Cluster expansion of a lattice gas on the square bilayer: how to share the energy among clusters

The infinite square bilayer consists of the integer points (x, y, z) with z = 0 or 1, with metric R² = x² + y² + z². Each site has an occupation n = 0 or 1, and H = Σ V nᵢnⱼ + Σ W nᵢnⱼnₖ − Σ μ nᵢ, counting each pair once, with couplings labelled by symmetry class. W acts on every image of the right triangle (0,0,0), (1,0,0), (0,0,1) (4 per site).

class | R² | example | pairs per site
1 | 1 | (0,0,0) to (1,0,0), Δz = 0 | 2
1′ | 1 | (0,0,0) to (0,0,1), Δz = ±1 | 1/2
2 | 2 | (0,0,0) to (1,0,1), Δz = ±1 | 2

Bound the ground-state energy per site, E₀, for (V₁, V₁′, V₂, W, μ) = (5, 5, 3, 2, 4), (6, 1, 1, 3, 42) and (8, 8, 2, 1, 40).

With spatial averages θ = ⟨n⟩, P = ⟨nᵢnⱼ⟩ and T = ⟨nᵢnⱼnₖ⟩, the energy per site is E = 2V₁P₁ + (1/2)V₁′P₁′ + 2V₂P₂ + 4WT − μθ. If a cluster's energy ε averages to E over its symmetry images, then E₀ ≥ min ε. Equal shares divide each coefficient by the number of such terms in the cluster. Optimized shares, from a linear program, move weight between terms that are congruent under the lattice's symmetries. Consistent marginals also allow differences of congruent products that are not in H, which average to zero too. Every bound is checked exactly on all states. The clusters need not be nested, and a site's letter also stands for its value.

sites | cluster | terms in θ, P₁, P₁′, P₂, T | states up to symmetry
6 | a (0,−1,0), b (−1,0,0), c (0,0,0), d (1,0,0), e (0,1,0), f (0,0,1) | 6, 4, 1, 4, 4 | 24
8 | a (0,0,0), b (1,0,0), c (0,1,0), d (1,1,0), e (0,0,1), f (1,0,1), g (0,1,1), k (1,1,1) | 8, 8, 4, 8, 16 | 34
10 | a (0,−1,0), b (−1,0,0), c (0,0,0), d (1,0,0), e (0,1,0), f (0,−1,1), g (−1,0,1), k (0,0,1), l (1,0,1), m (0,1,1) | 10, 8, 5, 8, 16 | 123
12 | a (0,0,0), b (1,0,0), c (2,0,0), d (0,1,0), e (1,1,0), f (2,1,0), g (0,0,1), k (1,0,1), l (2,0,1), m (0,1,1), o (1,1,1), p (2,1,1) | 12, 14, 6, 14, 28 | 592

The 8-site cluster can be checked by hand. The table below lists its states up to symmetry, with their sums of the terms in θ, P₁, P₁′, P₂, T, and their energies.
For (5, 5, 3, 2, 4), equal shares for (θ, P₁, P₁′, P₂, T) are (−1/2, 5/4, 5/8, 3/4, 1/2), which gives ε₁ ≥ −1.
For (6, 1, 1, 3, 42), equal shares are (−21/4, 3/2, 1/8, 1/4, 3/4), which gives ε₂ ≥ −85/4.
For (8, 8, 2, 1, 40), equal shares are (−5, 2, 1, 1/2, 1/4), which gives ε₃ ≥ −18.

abcdefgk | sums of its terms | 8ε₁ | 8ε₂ | 4ε₃
00000000 | 0, 0, 0, 0, 0 | 0 | 0 | 0
00000001 | 1, 0, 0, 0, 0 | −4 | −42 | −20
00000011 | 2, 1, 0, 0, 0 | 2 | −72 | −32
00000110 | 2, 0, 0, 0, 0 | −8 | −84 | −40
00000111 | 3, 2, 0, 0, 0 | 8 | −102 | −44
00001111 | 4, 4, 0, 0, 0 | 24 | −120 | −48
00010001 | 2, 0, 1, 0, 0 | −3 | −83 | −36
00010010 | 2, 0, 0, 1, 0 | −2 | −82 | −38
00010011 | 3, 1, 1, 1, 1 | 13 | −105 | −45
00010110 | 3, 0, 0, 2, 0 | 0 | −122 | −56
00010111 | 4, 2, 1, 2, 2 | 29 | −127 | −54
00011000 | 2, 0, 0, 0, 0 | −8 | −84 | −40
00011001 | 3, 0, 1, 0, 0 | −7 | −125 | −56
00011010 | 3, 1, 0, 1, 0 | 4 | −112 | −50
00011011 | 4, 2, 1, 1, 1 | 19 | −135 | −57
00011110 | 4, 2, 0, 2, 0 | 16 | −140 | −60
00011111 | 5, 4, 1, 2, 2 | 45 | −145 | −58
00110011 | 4, 2, 2, 2, 4 | 42 | −114 | −48
00110101 | 4, 2, 1, 2, 2 | 29 | −127 | −54
00110110 | 4, 1, 1, 2, 1 | 15 | −145 | −63
00110111 | 5, 3, 2, 3, 5 | 58 | −136 | −57
00111100 | 4, 2, 0, 2, 0 | 16 | −140 | −60
00111101 | 5, 3, 1, 3, 2 | 41 | −155 | −64
00111111 | 6, 5, 2, 4, 6 | 84 | −146 | −58
01100110 | 4, 0, 2, 0, 0 | −6 | −166 | −72
01100111 | 5, 2, 2, 2, 2 | 30 | −168 | −70
01101001 | 4, 0, 0, 4, 0 | 8 | −160 | −72
01101011 | 5, 2, 1, 4, 2 | 37 | −165 | −70
01101111 | 6, 4, 2, 4, 4 | 66 | −170 | −68
01110111 | 6, 4, 3, 4, 8 | 87 | −145 | −60
01111011 | 6, 4, 2, 5, 6 | 80 | −156 | −64
01111110 | 6, 4, 2, 4, 4 | 66 | −170 | −68
01111111 | 7, 6, 3, 6, 10 | 123 | −147 | −58
11111111 | 8, 8, 4, 8, 16 | 180 | −124 | −48

For (5, 5, 3, 2, 4), take particles only at (0,0,1), with periods (1,1,0), (1,−1,0) (4-site cell). Its moments (θ, P₁, P₁′, P₂, T) are (1/4, 0, 0, 0, 0), so E₀ ≤ −1. The table gives a lowest state of each cluster under equal shares, and its lower bounds. Gaps, in brackets, are relative to the ordering energy (a uniformly random configuration’s energy minus this one’s), 29/8 + 1 = 37/8. Consistent marginals gain nothing over optimized shares on these clusters. An entry “same” repeats the bound to its left.

sites | lowest state | equal | optimized
6 | 110110 | −8/3 (36%) | −4/3 (7.2%)
8 | 00000110 | −1 | same
10 | 0000011011 | −8/5 (13%) | −1
12 | 000000010101 | −1 | same

So E₀ = −1. On 6 sites equal shares pick 110110, which, averaged over the cluster's symmetries, gives ⟨a⟩ = 1 but ⟨f⟩ = 0, although these are congruent.

For (6, 1, 1, 3, 42), take vacancies only at (0,0,0), with periods (1,1,0), (1,−1,0) (4-site cell). Its moments are (3/4, 1/2, 1/2, 1/2, 1/4), so E₀ ≤ −85/4. Gaps, in brackets, are relative to the ordering energy, −127/8 + 85/4 = 43/8. Consistent marginals gain nothing over optimized shares on these clusters.

sites | lowest state | equal | optimized
6 | 110111 | −33 (219%) | −139/6 (36%)
8 | 01101111 | −85/4 | same
10 | 1101111011 | −166/5 (222%) | −85/4
12 | 010101111101 | −617/28 (15%) | −85/4

So E₀ = −85/4. On 6 sites equal shares pick 110111, which gives ⟨c⟩ = 0 but ⟨f⟩ = 1.

For (8, 8, 2, 1, 40), take particles only where x + y + z ≡ 0 mod 2 (4-site cell). Its moments are (1/2, 0, 0, 1/2, 0), so E₀ ≤ −18. Gaps, in brackets, are relative to the ordering energy, −27/2 + 18 = 9/2. Consistent marginals gain nothing over optimized shares on these clusters.

sites | lowest state | equal | optimized
6 | 110111 | −88/3 (252%) | −56/3 (15%)
8 | 01100110 | −18 | same
10 | 1101111011 | −144/5 (240%) | −18
12 | 010101111101 | −386/21 (8.5%) | −18

So E₀ = −18.

The linear programs for the two largest clusters took 0.06 s on 10 sites and 0.2 s on 12 sites.